Quantum bond vibrations in a C₁₄H₁₂ skeleton with one six-membered ring and one seven-membered ring

In a Su–Schrieffer–Heeger model without Coulomb terms, 14 π electrons in all, each of spin ½, move on 14 carbon atoms, bonded along 1–2–3–4–5–6–7–8–2, 4–12–13–14, 5–9–10–11–12. The one-electron matrix h has −t on each of the 15 bonds, and each t is the coordinate of its own untruncated oscillator, with the potential (t − 1)²/κ and the quantum ω. In units of an unstrained bond's hopping, κ = 0.8 and ω = 0.05. Enclose the ground energy E, counted from the free oscillators' zero-point energy.

Bounds are rounded outwards (lower ones down, upper ones up), and both terms of a bond's energy are rounded so as to lower it. The tables' gaps come from the printed numbers.

At t = 1, det(x + h) = x¹⁴ − 15x¹² + 85x¹⁰ − 231x⁸ − 2x⁷ + 314x⁶ + 10x⁵ − 200x⁴ − 14x³ + 47x² + 4x − 1. The occupied Hückel levels are −2.372, −1.871, −1.603, −1.218, −1.185, −0.667, −0.113, which before rounding give −18.059. A Lewis structure that doubles 1–2, 3–4, 5–6, 7–8, 9–10, 11–12, 13–14, at t = 1.8, gives E ≤ −7·2.8 = −19.6.

At any geometry the electrons' energy is at least −tr|X|, with X = h − μ, and tr|X| ≤ tr(A + XA⁻¹X)/2 for every matrix A > 0. That is quadratic in the t's, so H lies above a set of softened harmonic oscillators. For μ = 0 and a diagonal A, each atom adds −A/2. A bond gains −ct², with c the mean of 1/A on its two atoms, and its ground energy is −c/(1 − κc) + (ω/2)(√(1 − κc) − 1).
A = 2.3, as in McClelland's bound, gives E ≥ −14·1.15 − 15(0.6667 + 0.0049) = −26.174. Better, take A = 1.7 on the two atoms with one bond, 2.2 on the eight atoms with two bonds and 2.6 on the four atoms with three bonds:
one bond of type 1–2: c = 195/374, 1 − κc = 109/187, energy −0.8945 − 0.006
one bond of type 1–3: c = 215/442, 1 − κc = 135/221, energy −0.7963 − 0.0055
four bonds of type 2–2: c = 5/11, 1 − κc = 7/11, energy −0.7143 − 0.0051
seven bonds of type 2–3: c = 60/143, 1 − κc = 95/143, energy −0.6316 − 0.0047
two bonds of type 3–3: c = 5/13, 1 − κc = 9/13, energy −0.5556 − 0.0042
So E ≥ −(2·1.7 + 8·2.2 + 4·2.6)/2 − 1·0.9005 − 1·0.8018 − 4·0.7194 − 7·0.6363 − 2·0.5598 = −25.8536.

From above, relaxing the bonds to t = 1 + κp, with p the bond order, moves the levels to −3.42, −2.75, −2.38, −1.90, −1.79, −1.17, −0.31, at an elastic cost of 4.752. From the unrounded levels, that determinant gives E ≤ −22.699, and mixing in states with one phonon and one electron–hole pair gives E ≤ −22.726 (30 ms). The unrounded levels' HOMO–LUMO gap goes from 0.323 to 0.766. The tables give upper minus lower bound relative to the upper bound's gain over Hückel, here 4.667. The choice A = |X|, with μ at the Fermi level, makes the inequality exact at one geometry. At the relaxed one its diagonal is 1.37, 2.39, 1.74, 2.26, 2.26, 1.80, 2.02, 1.83, 1.93, 2.00, 1.92, 2.22, 2.08, 1.62. The first two rows are worked above, and each later bound is a separate certificate with a full matrix A.
A | E ≥ | gap
a number | −26.174 | 74%
by number of bonds | −25.8536 | 67%
|X| with every t ≈ 1.48 | no bound: the oscillators are unstable | undefined
|X| at the relaxed geometry | −22.860 | 2.9%
optimized (70 ms) | −22.852 | 2.7%

At the relaxed geometry the comparison potential touches the true one and is convex, so for classical nuclei that geometry is the global minimum (to 10⁻⁶ in energy). The optimized A leaves frequencies of 0.26, 0.31, 0.37, 0.46, 0.50, 0.57, 0.59, 0.64, 0.72, 0.75, 0.77, 0.78, 0.80, 0.81, 0.83 times ω. Against the determinant it loses 0.153, 3.9% of that in the potential's minimum and 96.1% in zero-point energy, while the phonon admixture gains 0.027. Uncertified:
bonds | Hückel p | relaxed t | mean t in the lower bound
1–2 | 0.72 | 1.66 | 1.64
2–3 | 0.48 | 1.32 | 1.33
2–8 | 0.46 | 1.30 | 1.31
3–4 | 0.67 | 1.60 | 1.58
4–5 | 0.45 | 1.31 | 1.33
4–12 | 0.47 | 1.33 | 1.34
5–6 | 0.61 | 1.57 | 1.53
5–9 | 0.54 | 1.37 | 1.39
6–7 | 0.59 | 1.40 | 1.42
7–8 | 0.73 | 1.65 | 1.63
9–10 | 0.72 | 1.64 | 1.61
10–11 | 0.60 | 1.40 | 1.42
11–12 | 0.67 | 1.61 | 1.58
12–13 | 0.43 | 1.28 | 1.29
13–14 | 0.89 | 1.74 | 1.74

one change | range of relaxed t | E ≥, relaxed A | E ≥, optimized A | E ≤ | gap
ω = 0.03 | as above | −22.796 | −22.793 | −22.715 | 1.7%
ω = 0.3 | as above | −23.659 | −23.505 | −22.842 | 14%
ω = 0.5 | as above | −24.299 | −23.967 | −22.920 | 22%
ω = 1 | as above | −25.897 | −25.005 | −23.076 | 38%
κ = 0.1 | 1.04 to 1.09 | −18.655 | −18.655 | −18.633 | 3.8%
κ = 0.2 | 1.08 to 1.18 | −19.251 | −19.250 | −19.210 | 3.5%
κ = 0.3 | 1.12 to 1.27 | −19.848 | −19.846 | −19.789 | 3.3%
κ = 1.2 | 1.38 to 2.13 | unstable | −25.308 | −25.142 | 2.3%
κ = 1.5 | 1.44 to 2.43 | unstable | −27.191 | −26.998 | 2.2%